Weighted cluster bounds for the t–J model on the sawtooth chain at n = 1/3

Spin-½ electrons move on an infinite one-dimensional lattice with sites A and B in each cell, and the operators c are projected so that no site is doubly occupied. Each cell's bonds, with the far end's cell offset in brackets, are of two types:
  α (base): A–A(1), with t = 1, J = 0.2
  β (teeth): A–B, B–A(1), with t = 1.5, J = 0.45
Coordination numbers are 4 for A, and 2 for B.

  H = Σ_bonds [−t T_ij + J(S_i·S_j − (1/4) n_i n_j)],

with T_ij = Σ_σ (c†_iσ c_jσ + h.c.), n_i = n_i↑ + n_i↓ and S_i the spin at i. There are n = 1/3 electrons per site, or 2/3 per cell, and e is the ground-state energy per site. How well do clusters of 2 to 10 sites bound e from below?

Bounds are rounded outwards (lower ones down, upper ones up), and levels are rounded down unless marked “about”. Unless stated otherwise, gaps and percentages come from the printed numbers.

Single bonds. Sharing each site's terms equally among its bonds writes H − μ Σ n_i, with μ = −4, as a sum of two-site operators h.
  α, 1 per cell (1 = A, 2 = A): h = −T_12 + 0.2 S_1·S_2 − 0.05 n_1 n_2 + (n_1 + n_2). With N = 0 to 2 electrons the lowest levels are 0, 0 and 1.8.
  β, 2 per cell (1 = A, 2 = B): h = −1.5 T_12 + 0.45 S_1·S_2 − 0.1125 n_1 n_2 + n_1 + 2 n_2. The levels are 0, 1.5 − 0.5√10 ≥ −0.0812 and 2.55.
A cell has ⟨Σ n_i⟩ = 2/3, so e ≥ [0 + 2 × (−0.0812) − 4 × 2/3]/2 ≥ −1.4146.

Upper bounds come from trial states. Uncorrelated sites, filled at random, have energy −11/720. A Fermi sea with one fixed spin direction on each site (a net spin of 0.17 per site) gives e ≤ −0.9882. Matrix-product states of bond dimension 16, 40 and 100 give e ≤ −1.0535, −1.0557 and −1.0560. A gap is the distance from a lower bound to −1.0560, relative to the energy −11/720 + 1.0560 ≈ 1.0407 gained over the uncorrelated sites.

Anderson's clusters. Averaging a ground state over the lattice's symmetries keeps its energy and gives equivalent terms equal means. So if a cluster operator h has the same total coefficient, for each type of term, as one cell of H − μ Σ n_i, then 2e − (2/3)μ = ⟨h⟩, which is at least the lowest level λ of h over all sectors of particle number and Sᶻ. Each bound has its own best μ, and a cluster's means refer to a mixture of the lowest states of h with the right density. The table gives the lower bound on e when each total is shared equally, and when the shares are optimized. Sites are named by position, so B1 is site B of cell 1.
row | sites | shape | bonds | largest sector | equal weights | optimized | gap | seconds
(a) | A0 B0 A1 | triangle | 1α 2β | 6 | −1.3334 | −1.3334 | 27% | <0.1
(b) | A0 B0 A1 B1 | triangle, one dangling site | 1α 3β | 12 | −1.2071 | −1.1761 | 12% | 0.1
(c) | A0 B0 A1 B1 A2 | two triangles | 2α 4β | 30 | −1.1669 | −1.1447 | 8.5% | <0.1
(d) | A0 B0 A1 B1 A2 B2 | two triangles, one dangling site | 2α 5β | 90 | −1.1876 | −1.1439 | 8.4% | 0.3
(e) | A0 B0 A1 B1 A2 B2 A3 | three triangles | 3α 6β | 210 | −1.1312 | −1.1018 | 4.4% | 0.4
(f) | A0 B0 A1 B1 A2 B2 A3 B3 | three triangles, one dangling site | 3α 7β | 560 | −1.1206 | −1.0910 | 3.4% | 0.8
(g) | A0 B0 A1 B1 A2 B2 A3 B3 A4 | four triangles | 4α 8β | 1680 | −1.1252 | −1.0862 | 2.9% | 1
(h) | A0 B0 A1 B1 A2 B2 A3 B3 A4 B4 | four triangles, one dangling site | 4α 9β | 4200 | −1.1091 | −1.0794 | 2.2% | 22
With equal weights (d) and (g) each lose to some smaller cluster. Optimized, (e) with 7 sites beats every equal-weight row.

Number the sites as listed, from 1. Row (b) has bonds α 13, β 12 23 34. Its optimized weights, at μ = −1.6, round to
  h = −T_13 − 0.11 T_12 − 0.03 T_23 − 2.86 T_34 + 0.2 S_1·S_3 + 0.21 S_1·S_2 − 0.49 S_2·S_3 + 1.18 S_3·S_4 − 0.05 n_1 n_3 + 1.125 n_1 n_2 + 2 n_2 n_3 − 3.35 n_3 n_4 − 0.08 n_1 + 1.68 n_3 − 1.13 n_2 + 2.73 n_4.
With 0, 1, 2, … electrons the lowest levels are about 0.00, −1.286, −1.284, −0.36, 1.83. The proved minimum gives e ≥ [−1.2862 − 1.6 × 2/3]/2 ≥ −1.1765. A separate certificate, not shown, has less rounded coefficients, and its own minimum over all particle numbers gives −1.1761.

Row (c) has bonds α 13 35, β 12 23 34 45. Its optimized weights, at μ = −2.24, round to
  h = −(T_13 + T_35)/2 − 0.59(T_12 + T_45)/2 − 2.41(T_23 + T_34)/2 + 0.2(S_1·S_3 + S_3·S_5)/2 + 0.13(S_1·S_2 + S_4·S_5)/2 + 0.77(S_2·S_3 + S_3·S_4)/2 − 0.05(n_1 n_3 + n_3 n_5)/2 + 0.31(n_1 n_2 + n_4 n_5)/2 − 0.535(n_2 n_3 + n_3 n_4)/2 + 0.65(n_1 + n_5)/2 + 1.59 n_3 + 2.24(n_2 + n_4)/2.
The levels are about 0.00, −0.797, −0.795, −0.13, 1.14, 3.81. The proved minimum gives e ≥ [−0.7973 − 2.24 × 2/3]/2 ≥ −1.1454. A separate certificate with less rounded coefficients gives −1.1447.

Row (e) has bonds α 13 35 57, β 12 23 34 45 56 67. In its certificate, at μ = −1.56, h is the sum over rows of the coefficient times the average of the operators.
operators | equal share | mean at equal shares (uncertified) | optimized coefficient, rounded
T_ij on α bonds, total −1:
  T_13, T_57 | 2/3 | 0.55 | −0.55
  T_35 | 1/3 | 0.45 | −0.45
T_ij on β bonds, total −3:
  T_12, T_67 | 1/3 | 0.59 | −0.24
  T_23, T_56 | 1/3 | 0.58 | −1.43
  T_34, T_45 | 1/3 | 0.52 | −1.33
S_i·S_j on α bonds, total 0.2:
  S_1·S_3, S_5·S_7 | 2/3 | −0.04 | 0.26
  S_3·S_5 | 1/3 | −0.09 | −0.06
n_i n_j on α bonds, total −0.05:
  n_1 n_3, n_5 n_7 | 2/3 | 0.07 | −0.09
  n_3 n_5 | 1/3 | 0.15 | 0.04
S_i·S_j on β bonds, total 0.9:
  S_1·S_2, S_6·S_7 | 1/3 | −0.01 | 0.17
  S_2·S_3, S_5·S_6 | 1/3 | −0.04 | 0.36
  S_3·S_4, S_4·S_5 | 1/3 | −0.04 | 0.37
n_i n_j on β bonds, total −0.225:
  n_1 n_2, n_6 n_7 | 1/3 | 0.02 | 0.26
  n_2 n_3, n_5 n_6 | 1/3 | 0.06 | −0.74
  n_3 n_4, n_4 n_5 | 1/3 | 0.06 | 0.255
n_i on A, total 1.56:
  n_1, n_7 | 1/2 | 0.31 | 0.09
  n_3, n_5 | 1/2 | 0.42 | 1.47
n_i on B, total 1.56:
  n_2, n_6 | 2/3 | 0.31 | 0.93
  n_4 | 1/3 | 0.28 | 0.63
The levels are about 0.00, −0.84, −1.164, −1.164, −0.98, −0.41, 0.59, 2.46. The proved minimum gives e ≥ [−1.1637 − 1.56 × 2/3]/2 ≥ −1.1019. A separate certificate with less rounded coefficients gives −1.1018. Equal weights let ⟨n_3⟩ exceed ⟨n_1⟩ by 0.11, and the optimum brings both to about 0.38.

Reweighting (e) gains 0.0294, or 39% of its gap at equal weights. By the unrounded bounds of separate runs, reweighting only n_i n_j gives 64% of that gain, only S_i·S_j gives 39%, only n_i gives 26% and only T_ij gives 14%. Reweighting all but n_i n_j gives 99%, all but S_i·S_j gives over 99%, all but n_i gives 88% and all but T_ij gives 84%.

The gap 0.0458 of (e) splits among the terms of H by the difference of their uncertified means:
term | coefficient per site | mean in the bound | in the best trial state | part of the gap
T_ij on α bonds | −0.5 | 0.5030 | 0.4600 | 0.022
T_ij on β bonds | −1.5 | 0.5482 | 0.5334 | 0.022
S_i·S_j on α bonds | 0.1 | −0.0610 | −0.0490 | 0.001
n_i n_j on α bonds | −0.025 | 0.1046 | 0.1110 | −0.0002
S_i·S_j on β bonds | 0.45 | −0.0312 | −0.0283 | 0.001
n_i n_j on β bonds | −0.1125 | 0.0468 | 0.0493 | −0.0003

Result: −1.0794 ≤ e ≤ −1.0560, a gap of 2.2%. The lower bound comes from row (h), by a separate certificate that is not shown. The best mean-field energy found, −0.9882, is too high by 0.0678 to 0.0912.